Si–D stretches of fluorodisilane, deuterated, with 4 quanta

In fluorodisilane (SMILES F[SiH2][SiH3]), take 2 Si–D bonds that share their Si atom (with D in place of H), namely those of the SiD₂ group, and no other motion. With Δrᵢ a bond's extension and Morse parameters a = 1.48 Å⁻¹, let xᵢ = aᵢΔrᵢ ∈ ℝ, pᵢ = −i∂/∂xᵢ and yᵢ = 1 − exp(−xᵢ). Masses, angles and B3LYP/def2-SVP force constants, rounded, give in cm⁻¹

H = 19.7(p₁² + p₂²) − 0.86p₁p₂ + 32700(y₁² + y₂²) + 540y₁y₂.

With eigenvalues E₀ ≤ E₁ ≤ … counted by multiplicity, enclose the cluster E₁₀ to E₁₄, in which the bonds share 4 quanta. All claims are about this model, not about experiment.

Bounds, including derived ones and the highest Ritz value, are rounded outwards (lower ones down, upper ones up), and the fraction paid for each cross term is rounded up. Percentages come from the printed numbers.

Uncoupled, the Morse levels are 1605.229(v + ½) − 19.7(v + ½)². In products of those states the cluster's diagonal energies are 7623.0 for |40⟩, |04⟩; 7742.2 for |31⟩, |13⟩; 7781.9 for |22⟩. Moving one quantum gives elements such as ⟨40|H|31⟩ = −19.8 and ⟨31|H|22⟩ = −24.2; for harmonic bonds 1 and 2 with a single quantum it would be −0.43·40.74 + 270/40.74 = −10.9, where 40.74 is √(32700/19.7). The eigenvalues of this block are the usual local-mode estimate, and are not bounds.

To count levels, pay for each cross term out of its two squares (2|ab| ≤ a² + b²). That leaves 0.978 of the pᵢ² terms and 0.991 of the yᵢ² terms, so H is at least a sum of Morse oscillators with levels 1580.313(v + ½) − 19.2666(v + ½)². It gives E₁₀ ≥ 7506.6, which is 112 too low. But it has just 15 states with at most 4 quanta, and the lowest of the others, |05⟩, proves E₁₅ ≥ 8894.2.

That is 1092 above the highest Ritz value in those 15 products, 7802.61, so Temple's inequality, with that Ritz vector's variance, gives E₁₄ ≥ 7798.51. For the other levels it would divide by spacings inside the cluster. Lehmann's method needs only the outer gap: if (H − λ)(H − 8894.2) is negative on a j-dimensional space, then E_(15−j) > λ. The table gives the distance between Lehmann's and Ritz's bounds before rounding (but with their floating-point margins), for three levels and for the widest in the cluster, which is also given relative to the cluster's spread of 182.

quanta in the basis | functions | E₀ | E₁₀ | E₁₄ | widest | widest/spread | time
≤ 4 | 15 | 7.7×10⁻⁶ | 2.1 | 4.1 | 4.1 | 2.3% | 20 ms
≤ 6 | 28 | 1.4×10⁻⁷ | 0.25 | 0.20 | 0.54 | 0.30% | 30 ms
≤ 8 | 45 | 1.2×10⁻⁷ | 0.0019 | 0.0021 | 0.0026 | 0.0014% | 40 ms
≤ 10 | 66 | 1.6×10⁻⁷ | 2.7×10⁻⁵ | 2.9×10⁻⁵ | 3.6×10⁻⁵ | 2.0×10⁻⁵% | 40 ms

The best enclosures are 1595.28095 ≤ E₀ ≤ 1595.28096 and the following. The last column is the Ritz state's weight on products with all quanta in one bond, uncertified.

level | enclosure | block's eigenvalue | which is | weight
E₁₀ | [7618.68335, 7618.68339] | 7619.543 | too high | 0.97
E₁₁ | [7618.99663, 7618.99667] | 7619.858 | too high | 0.97
E₁₂ | [7723.99299, 7723.99303] | 7724.893 | too high | 0.03
E₁₃ | [7745.24445, 7745.24450] | 7746.123 | too high | 0.03
E₁₄ | [7801.12132, 7801.12136] | 7801.970 | too high | 0.003

The same calculation encloses the lower clusters. The lowest 2 levels of a cluster span [20.991, 20.992] with 1 quantum, [9.2206, 9.2207] with 2, [2.1796, 2.1797] with 3 and [0.31324, 0.31332] with 4. So for these Si–D bonds the span provably shrinks from 1 to 4 quanta.

Gaps and ratios use the printed bounds unless stated. Intermediate decimals and uncertified values are each rounded from full precision.